Using the spin of an open shell in a 2-RDM bound: 6 electrons in 6 orbitals of GeC at 3.10 Å

GeC, with its nuclei 3.10 Å apart along z. We keep 6 electrons in 6 localized ROHF/def2-TZVP orbitals of the triplet, and freeze the other 32. Filled in the mean field: 1 = s(C), 2 = px(Ge). Half filled: 3 = pz(C), 4 = py(C). Empty: 5 = px(C), 6 = pz(Ge).

H = Σ h_pq E_pq + ½ Σ (pq|rs)(E_pq E_rs − δ_qr E_ps), where E_pq = a_p†a_q + b_p†b_q, and a and b annihilate up and down electrons. Our bounds are for this finite model, defined by these rounded integrals, with h_pq = h_qp, (pq|rs) = (qp|rs) = (rs|pq) and all others zero. All energies are in millihartree.
h11 = −2619, h22 = −1237, h33 = −2255, h44 = −2255, h55 = −2266, h66 = −1324, h13 = 33, h16 = 92, h25 = −150, h36 = −147
(11|11) = 572, (11|22) = 171, (11|33) = 544, (11|44) = 553, (11|55) = 560, (11|66) = 204, (22|22) = 326, (22|33) = 176, (22|44) = 166, (22|55) = 173, (22|66) = 304, (33|33) = 559, (33|44) = 510, (33|55) = 516, (33|66) = 212, (44|44) = 577, (44|55) = 525, (44|66) = 196, (55|55) = 592, (55|66) = 200, (66|66) = 357
(12|12) = 2, (13|13) = 113, (14|14) = 114, (15|15) = 114, (16|16) = 9, (23|23) = 2, (24|24) = 1, (25|25) = 12, (26|26) = 20, (34|34) = 29, (35|35) = 29, (36|36) = 22, (45|45) = 29, (46|46) = 3, (56|56) = 3
(11|13) = −1, (11|16) = −37, (11|25) = 51, (11|36) = 73, (22|13) = −24, (22|16) = 5, (22|25) = −26, (22|36) = −22, (33|13) = 10, (33|16) = −30, (33|25) = 45, (33|36) = 73, (44|13) = 5, (44|16) = −36, (44|25) = 47, (44|36) = 67, (55|13) = 6, (55|16) = −36, (55|25) = 55, (55|36) = 69, (66|13) = −34, (66|16) = 4, (66|25) = −18, (66|36) = −25
(12|15) = 15, (12|23) = −1, (12|26) = 2, (12|56) = −2, (13|16) = 20, (13|25) = 2, (13|36) = 3, (14|34) = 4, (14|46) = −10, (15|23) = −2, (15|26) = 2, (15|35) = 4, (15|56) = −11, (16|25) = −6, (16|36) = −10, (23|26) = −3, (23|35) = 4, (23|56) = 1, (24|45) = 4, (25|36) = 12, (26|56) = −3, (34|46) = 5, (35|56) = 6

How cheaply can we narrow the window on the energy E of the lowest triplet, and how much comes from its spin alone? The variational 2-RDM (two-electron reduced density matrix) lower bound, or bootstrap, is a semidefinite program. Its unknowns are the one- and two-body moments (expectation values), and it minimizes ⟨H⟩ under conditions that the true state meets. The moments that it finds, the minimizer, need not be those of any state. They can be taken real, and averaged over spin rotations and the changes of orbitals' signs that leave H unchanged. For an open shell, averaging over rotations makes the program smaller but the bound weaker. We start with the sum rules ⟨N⟩ = 6, ⟨E_pq N⟩ = 6⟨E_pq⟩ and ⟨S²⟩ = 2, and with ⟨O†O⟩ ≥ 0 for every O that removes two electrons (the P condition), adds two (Q) or moves one (G). Our plan from the start is to take the state with Sz = S in place of the average over rotations. In the first step we compare that with some cheap conditions, and then we set a target for the gap. At each later step we try further conditions, going on to larger ones, up to a limit, if none gains much. We shortlist them by their results, and from that list keep the cheapest that meets the target, or else the cheapest that gains at least two thirds as much as the best.

For orbital 1, say, α1 = a1†a1, β1 = b1†b1, α1′ = 1 − α1, n1 = E11, q1 = n1 − 1, S1 is its spin, and z1, s1 and d1 project on zero, single and double occupation. A configuration lists the number of electrons in each orbital. The upper bound comes from a truncated configuration-interaction (CI) trial state, here CI in the configurations 211101, 212100, 011121, 200112, 012120, 112101, 201111, 111120, 220110, 012102, 021111 and 210102, at −7582.99. Its main configurations, with their weights rounded down, are 211101 76.1%, 212100 20.4%, 011121 1.6%, 200112 0.78%, 012120 0.41%, 201111 0.21%. We build several such states with the help of full CI, which is affordable here, and pick one with a small error. Full CI also guides the search, by showing how much is left to gain. Numbers are computed in floating point unless they are called proved. Proved bounds are rounded outwards. Unproved energies and gains can be off by 1 in their last digit, as we round them so that they add up. Working uses the printed numbers, an expectation value given without working uses the unrounded moments, and a 0 may be a small number rounded.

Step 1. P, Q and G give −7615.72, which leaves a gap of 32.73. We show a few of the moments, rounded, in units of 10⁻³. We mostly pick ones that differ a lot from the trial state's, or that a test below depends on.
moment | meaning | trial state | minimizer
d6 | pz(Ge) doubly occupied | 9 | 5
n5 | electrons in px(C) | 52 | 511
z1 | s(C) empty | 21 | 59
q3n6 | excess electrons in pz(C) times electrons in pz(Ge) | −13 | −188
S1·S4 | spin correlation of s(C) and py(C) | 0 | 26
S2·S5 | spin correlation of px(Ge) and px(C) | 0 | −250
E52 | an electron from px(Ge) to px(C) | 16 | 267
Against the trial state, the minimizer changes the terms of H that move no electrons by +17.9. Among the others, it saves most on moving an electron from px(Ge) to px(C) (−22.5), then a pair from s(C) to py(C) (−10.7), then a pair from s(C) to pz(C) (−9.5).

To find the numbered tests, we scan thousands of simple inequalities at the minimizer, and pick a few that it breaks, favouring short ones with a large estimated gain.

(1) X = q3 + n6, the electrons in pz(C) and pz(Ge) less 1, takes integer values, so X² ≥ X.
⟨X⟩ = ⟨q3 + n6⟩ = 6 + 701 = 707
⟨X²⟩ = ⟨1 + n6 − s3 + 2 d6 + 2 q3n6⟩ = 1000 + 701 − 751 + 2(5) + 2(−188) = 584
⟨½X(X − 1)⟩ = ½(584) − ½(707) = −61.5, which is impossible. The trial state gives 3.3.

(2) X = β1′ + β4 − α1′ takes integer values, so X(X − 1) ≥ 0.
⟨½X(X − 1)⟩ = ⟨α1′ − α1′β1′ − α1′β4 + β1′β4⟩ = 65 − 59 − 46 + 29 = −11, which is impossible. The trial state gives 1.

(3) W = S1·S6 − 3 S1·S4 vanishes unless s(C) has an unpaired electron. If only orbital 6 has one too, W ≥ −¾, and if only 4 has, W ≥ −¾. If both have, W is −½ in the quartet and ½ ± ½√13 in the doublets. So, rounding down, W ≥ −(11/8) s1.
⟨(11/8) s1 + S1·S6 − 3 S1·S4⟩ = (11/8)(13) + (−32) − 3(26) ≈ −92, which is impossible. The trial state gives 1.3.

Erdahl's T1 condition is ⟨O†O + OO†⟩ ≥ 0 for any sum O of products of three annihilators. The three-body terms cancel. T2 is like T1, but for products of a creator followed by two annihilators. Braces limit O to some orbitals. Three sets in braces give the orbitals for each of O's three factors. Doublet or quartet limits O to that spin. We can ask that a few orbitals have a positive reduced density matrix, with only the electron numbers and spins that the other orbitals can complete. Its higher moments are new unknowns, shared with any other condition on those orbitals.
A condition's cost is its number of Lagrange multipliers: one for an equation or inequality, and r(r + 1)/2 for each spin block with r rows, which makes 2034 for P, Q and G. Its least eigenvalue is that of its matrix at the current minimizer, in the moments' units, with a row for each distinct product of operators. Its gain is the rise in the bound when we add it and solve again. A density matrix has a row for each allowed state. Higher moments are chosen to make the least eigenvalue as large as possible, even where kept conditions share them.
Instead of averaging over rotations, we can take the member |ψ⟩ of the multiplet with Sz = S. Its up and down moments are then separate unknowns, the sum rules say that N↑ − 4, N↓ − 2 and S₊ = Σ a_p†b_p annihilate it, and each block has one change in Sz instead of one spin.
To search for good orbitals for a type of condition, we estimate the gains of many choices, solve with up to three of the most promising, and list the best. Other candidates may just take the orbitals of a numbered test. In all we solve with 16 conditions, and list 10.
condition | cost | least eigenvalue | gain
(3) alone | 1 | – | 2.89
(1) for every choice of orbitals | 15 | – | 0.78
density matrix of {3,6} | 15 | −11 | 0.64
(2) for every choice of orbitals | 30 | – | 1.49
(3) for every choice of orbitals | 120 | – | 5.61
T1 on {3,6}{1,2,3,6}{2,3,5,6} | 451 | −71 | 5.58
T2 on {1,3,6}†{1}{1,3,4,5,6} | 456 | −34 | 9.12
density matrix of {1,3,4,6} | 813 | −2.1 | 14.46
quartet T2 on {1,2,3,4,6} | 1275 | −34 | 2.23
P, Q and G for Sz = S | 5772 | – | 15.85
Taking Sz = S gains most in this table, but we put a low cap on the others' cost. Adding all of T1 instead would gain 10.77 at a cost of 2695. As planned, we take Sz = S from now on, and the gap falls to 16.88. We set a target of 2.

Step 2.
moment | meaning | trial state | minimizer
n5 | electrons in px(C) | 52 | 503
z1 | s(C) empty | 21 | 50
α2 − β2 | spin density of px(Ge) | 848 | 482
α5 − β5 | spin density of px(C) | 9 | 329
S1·S4 | spin correlation of s(C) and py(C) | 0 | 23

(4) The spin of py(C) can couple to s(C) only while that holds one electron, and S1·S4 is −¾ in a singlet and ¼ in a triplet. So S1·S4 ≤ ¼ s1.
⟨¼ s1 − S1·S4⟩ = ¼(14) − 23 = −19.5, which is impossible. The trial state gives 0.2.

Spin-resolved P, Q and G count only the part of O|ψ⟩ whose spin equals its Sz = M ≥ 0. With O′ = [S₊, O] and O″ = [S₊, O′], its squared norm is ⟨O†O⟩ − ⟨O′†O′⟩/(2M + 2) + ⟨O″†O″⟩/(2(2M + 2)(2M + 3)).
(5) O = b2†a6 leads to M = 0, and has O′ = a2†a6 − b2†b6 and O″ = −2 a2†b6.
⟨O†O⟩ = ⟨α6 − β2α6⟩ = 464 − 160 = 304
⟨O′†O′⟩ = ⟨α6 + β6 − α2α6 − 2 a2†b6†b2a6 − β2β6⟩ = 464 + 284 − 291 − 2(−171) − 20 = 779
⟨O″†O″⟩ = ⟨4 β6 − 4 α2β6⟩ = 4(284) − 4(245) = 156
So the part with that spin has a squared norm proportional to 12⟨O†O⟩ − 6⟨O′†O′⟩ + ⟨O″†O″⟩ = 12(304) − 6(779) + 156 = −870, which is impossible. The trial state gives 375. Mixing in 870/1245 ≈ 70% of the trial state would repair it, so alone it can close at most that much of the gap.

(6) The spin of s(C) can't pair fully with px(Ge) and pz(Ge) at once. They have spin j ≤ 1, and its product with a spin ½ is at least −(j + 1)/2. So S1·(S2 + S6) ≥ −s1.
⟨s1 + S1·S2 + S1·S6⟩ = 14 + (−27) + (−28) = −41, which is impossible. The trial state gives 1.7.

A triangle inequality says that the probabilities of an occupation pattern on three spin orbitals and of its opposite have a nonnegative sum.
We solve with 16 conditions, and list 12.
condition | cost | least eigenvalue | gain
(5) alone | 1 | – | 1.07
(4) alone | 1 | – | 2.46
density matrix of {1,4} | 26 | – | 2.86
T2 on {1,4} | 116 | −28 | 2.06
density matrix of {1,2,6} | 205 | – | 5.51
T1 on {1,3,5,6} | 620 | −31 | 3.13
all triangle inequalities | 880 | −33 | 1.79
spin-resolved Q | 906 | −76 | 1.90
spin-resolved P | 906 | −88 | 1.31
T2 on {1,3,6}†{1}{1,3,4,5} | 1020 | −27 | 4.40
T1 on {1}{1,3,5,6}{2,3,4,5} | 1212 | −26 | 4.06
spin-resolved G | 3960 | −84 | 2.80
We keep the density matrix of {1,2,6}, and the gap falls to 11.37.

Step 3. The unit is now 10⁻⁴.
moment | meaning | trial state | minimizer
n5 | electrons in px(C) | 523 | 4709
q3 | excess electrons in pz(C) | 2029 | −988
α2 − β2 | spin density of px(Ge) | 8481 | 4720
α5 − β5 | spin density of px(C) | 89 | 2830
E52 | an electron from px(Ge) to px(C) | 164 | 1709

(7) This tests the amplitude for moving an electron from pz(C) to pz(Ge) with the T1 operators u = b1a3b3, v = b1a5b5, w = b1b3a6 and x = b1a2b2, writing (u,v) for ⟨u†v + vu†⟩.
(u,u) = ⟨β1α3β3 + β1′α3′β3′⟩ = ⟨β1′ − β1′α3 − β1′β3 + α3β3⟩ = 617 − 515 − 242 + 1161 = 1021
(v,v) = ⟨β1α5β5 + β1′α5′β5′⟩ = ⟨β1′ − β1′α5 − β1′β5 + α5β5⟩ = 617 − 565 − 240 + 154 = −34, which is already impossible
(w,w) = ⟨β1β3α6 + β1′β3′α6′⟩ = ⟨β1′ − β1′β3 − β1′α6 + β3α6⟩ = 617 − 242 − 274 + 1729 = 1830
(x,x) = ⟨β1α2β2 + β1′α2′β2′⟩ = ⟨β1′ − β1′α2 − β1′β2 + α2β2⟩ = 617 − 232 − 342 + 639 = 682
(u,v) = ⟨a5†b5†b3a3⟩ = 73
(u,w) = ⟨a6†a3β1′ − a6†a3β3⟩ = 145 − (−1340) = 1485
(u,x) = ⟨a3†b3†b2a2⟩ = −38
(v,w) = ⟨−a5†b5†b3a6⟩ = −27
(v,x) = ⟨a5†b5†b2a2⟩ = −162
(w,x) = ⟨−a6†b3†b2a2⟩ = −112
For O = 4u − 4v − 3w − x, (O,O) = 16(1021) + 16(−34) + 9(1830) + 682 − 32(73) − 24(1485) − 8(−38) + 24(−27) + 8(−162) + 6(−112) = −7344, which is impossible. The trial state gives 1197.

T2′ extends T2 by letting each of its two squares add its own single annihilators, on any of the same orbitals, to O.
We solve with 22 conditions, and list 12. From a long list like this one we also drop some at random, but never the best of all.
condition | cost | least eigenvalue | gain
(7) alone | 1 | – | 0.64
T2 on {1,4} | 116 | −66 | 0.04
T1 on {6}{3,6}{1,2,3,5} | 222 | −343 | 1.46
T1 on {1}{2,3,5}{2,3,5,6} | 504 | −187 | 1.64
T1 on {1,3,5,6} | 620 | −351 | 2.18
spin-resolved Q | 906 | −240 | 0.42
spin-resolved P | 906 | −485 | 0.37
T2 on {1,3,6}†{1}{1,3,4,5} | 1020 | −92 | 0.33
T2 on {1,3,6} | 1422 | −149 | 0.62
T1 on {1,2,3,5,6} | 2660 | −463 | 5.40
T2′ on {2,3,5,6}†{2,6}{2,3,6} | 2912 | −432 | 1.15
spin-resolved G | 3960 | −417 | 1.06
The last addition has cut the gain of T2 on {1,4} from 2.06 to 0.04. We keep T1 on {1,2,3,5,6}, and the gap falls to 5.97.

Step 4.
moment | meaning | trial state | minimizer
n5 | electrons in px(C) | 523 | 3874
q4 | excess electrons in py(C) | 0 | −841
α2 − β2 | spin density of px(Ge) | 8481 | 6141
α5 − β5 | spin density of px(C) | 89 | 2157
S4·S5 | spin correlation of py(C) and px(C) | 17 | 766
Against the trial state, the minimizer changes the terms of H that move no electrons by +6.0. Among the others, it saves most on moving an electron from px(Ge) to px(C) (−13.3), then a pair from s(C) to pz(C) (−6.8).

(8) This tests the spins and occupations of s(C), py(C) and px(C) with the T1 operators u = b1a4b5, v = b1b4a5 and w = b1a2b4.
(u,u) = ⟨β1α4β5 + β1′α4′β5′⟩ = ⟨β1′ − β1′α4 − β1′β5 + α4β5⟩ = 408 − 378 − 169 + 662 = 523
(v,v) = ⟨β1β4α5 + β1′β4′α5′⟩ = ⟨β1′ − β1′β4 − β1′α5 + β4α5⟩ = 408 − 191 − 310 + 506 = 413
(w,w) = ⟨β1α2β4 + β1′α2′β4′⟩ = ⟨β1′ − β1′α2 − β1′β4 + α2β4⟩ = 408 − 262 − 191 + 897 = 852
(u,v) = ⟨−a4†b5†b4a5⟩ = 568
(u,w) = ⟨a4†b5†b4a2⟩ = −148
(v,w) = ⟨a5†a2β1′ − a5†a2β4⟩ = 78 − (−1) = 79
For O = 5u − 5v + w, (O,O) = 25(523) + 25(413) + 852 − 50(568) + 10(−148) − 10(79) = −6418, which is impossible. The trial state gives 640.

(9) X = α4 + β4 − α1′ takes integer values, so X(X − 1) ≥ 0.
⟨½X(X − 1)⟩ = ⟨α1′ − α1′α4 − α1′β4 + α4β4⟩ = 290 − 279 − 211 + 8 = −192, which is impossible. The trial state gives 0.

We solve with 24 conditions, and list 12.
condition | cost | least eigenvalue | gain
(8) alone | 1 | – | 0.45
density matrix of {1,4} | 26 | – | 0.60
(9) for every choice of orbitals | 30 | – | 0.49
density matrix of {1,3,6} | 205 | – | 1.21
T1 on {1,3,5,6} | 620 | 1.5 | 0.00
T1 on {1,2,4,5} | 620 | −194 | 0.92
spin-resolved P | 906 | −411 | 0.29
spin-resolved Q | 906 | −93 | 0.05
T1 on {1,2,4,5,6} | 2660 | −200 | 0.97
spin-resolved G | 3960 | −194 | 0.46
all of T1 | 8610 | −207 | 1.21
T2 on {1,2,3,5,6}†{1,2,5,6}{1,2,3,5,6} | 31620 | −134 | 1.10
We keep the density matrix of {1,3,6}, and the gap falls to 4.76.

Step 5.
moment | meaning | trial state | minimizer
n5 | electrons in px(C) | 523 | 3467
α2 − β2 | spin density of px(Ge) | 8481 | 6423
α5 − β5 | spin density of px(C) | 89 | 1970
S4·S5 | spin correlation of py(C) and px(C) | 17 | 651
E52 | an electron from px(Ge) to px(C) | 164 | 1021

(10) This tests the spins and occupations of s(C), py(C) and px(C) with the T1 operators u = a1a4b5 and v = a1b4a5.
(u,u) = ⟨α1α4β5 + α1′α4′β5′⟩ = ⟨α1′ − α1′α4 − α1′β5 + α4β5⟩ = 267 − 216 − 163 + 562 = 450
(v,v) = ⟨α1β4α5 + α1′β4′α5′⟩ = ⟨α1′ − α1′β4 − α1′α5 + β4α5⟩ = 267 − 183 − 194 + 439 = 329
(u,v) = ⟨−a4†b5†b4a5⟩ = 483
For O = u − v, (O,O) = 450 + 329 − 2(483) = −187, which is impossible. The trial state gives 31.

We solve with 9 conditions, and list 8.
condition | cost | least eigenvalue | gain
density matrix of {1,4,5} | 205 | – | 0.82
all triangle inequalities | 880 | −126 | 0.35
spin-resolved Q | 906 | −60 | 0.05
spin-resolved P | 906 | −386 | 0.28
spin-resolved G | 3960 | −263 | 0.39
T2 on {1,2,4,5,6}†{4}{1,3,4,5,6} | 4710 | −73 | 0.30
T2 on {1,3,4,6} | 8432 | −97 | 0.28
all of T1 | 8610 | −173 | 1.06
We keep the density matrix of {1,4,5}, and the gap falls to 3.94.

Step 6.
moment | meaning | trial state | minimizer
n5 | electrons in px(C) | 523 | 3168
α2 − β2 | spin density of px(Ge) | 8481 | 6514
α5 − β5 | spin density of px(C) | 89 | 1627
S4·S5 | spin correlation of py(C) and px(C) | 17 | 584
E52 | an electron from px(Ge) to px(C) | 164 | 971

(11) This tests the amplitude for moving an electron from px(Ge) to px(C) with the T1 operators u = a1a4b5, v = a1b4a5 and w = a1a2b4.
(u,u) = ⟨α1α4β5 + α1′α4′β5′⟩ = ⟨α1′ − α1′α4 − α1′β5 + α4β5⟩ = 248 − 218 − 169 + 652 = 513
(v,v) = ⟨α1β4α5 + α1′β4′α5′⟩ = ⟨α1′ − α1′β4 − α1′α5 + β4α5⟩ = 248 − 62 − 203 + 431 = 414
(w,w) = ⟨α1α2β4 + α1′α2′β4′⟩ = ⟨α1′ − α1′α2 − α1′β4 + α2β4⟩ = 248 − 214 − 62 + 942 = 914
(u,v) = ⟨−a4†b5†b4a5⟩ = 460
(u,w) = ⟨a4†b5†b4a2⟩ = −174
(v,w) = ⟨a5†a2α1′ − a5†a2β4⟩ = 19 − (−107) = 126
For O = 5u − 5v + w, (O,O) = 25(513) + 25(414) + 914 − 50(460) + 10(−174) − 10(126) = −1911, which is impossible. The trial state gives 417. So alone it can close at most 1911/2328 ≈ 82% of the gap.

condition | cost | least eigenvalue | gain
(11) alone | 1 | – | 0.07
T1 on {1,2,4,5} | 620 | −158 | 0.15
all triangle inequalities | 880 | 0.39 | 0.00
spin-resolved Q | 906 | −11 | 0.03
spin-resolved P | 906 | −285 | 0.16
spin-resolved G | 3960 | −138 | 0.24
all of T1 | 8610 | −199 | 0.49
T2 on {1,2,3,5,6} | 33350 | −87 | 0.58
We keep all of T1, and the gap falls to 3.45.

We stop here, at our limit of six steps.

The bound falls short of the target. All three spin-resolved conditions, in place of our additions, would leave 13.44. Leaving out each addition in turn would lose 0.35, 0.00, 1.01, 0.25 and 0.49. For comparison, P, Q and G for Sz = S would leave 8.21 with all of T1 at a cost of 8610, or 4.26 with all of T2′ at a cost of 109632.

For the conditions that we kept, the Lagrange multipliers write H as a constant plus terms with nonnegative expectation values (a sum-of-squares certificate, too long to print). Rounding them and the trial state, checking in exact arithmetic and rounding the result outwards proves −7586.45 ≤ E ≤ −7582.99.
Evaluating the certificate in the trial state shows where the remaining gap is, rounded so as to add up: 0.13 in P, 0.51 in Q, 1.32 in G, 0.12 in the density matrix of {1,2,6}, 0.10 in T1 on {1,2,3,5,6}, 0.32 in the density matrix of {1,3,6}, 0.08 in the density matrix of {1,4,5} and 0.87 in all of T1. Full CI gives −7583.94, so 0.95 of the gap is the trial state's own error.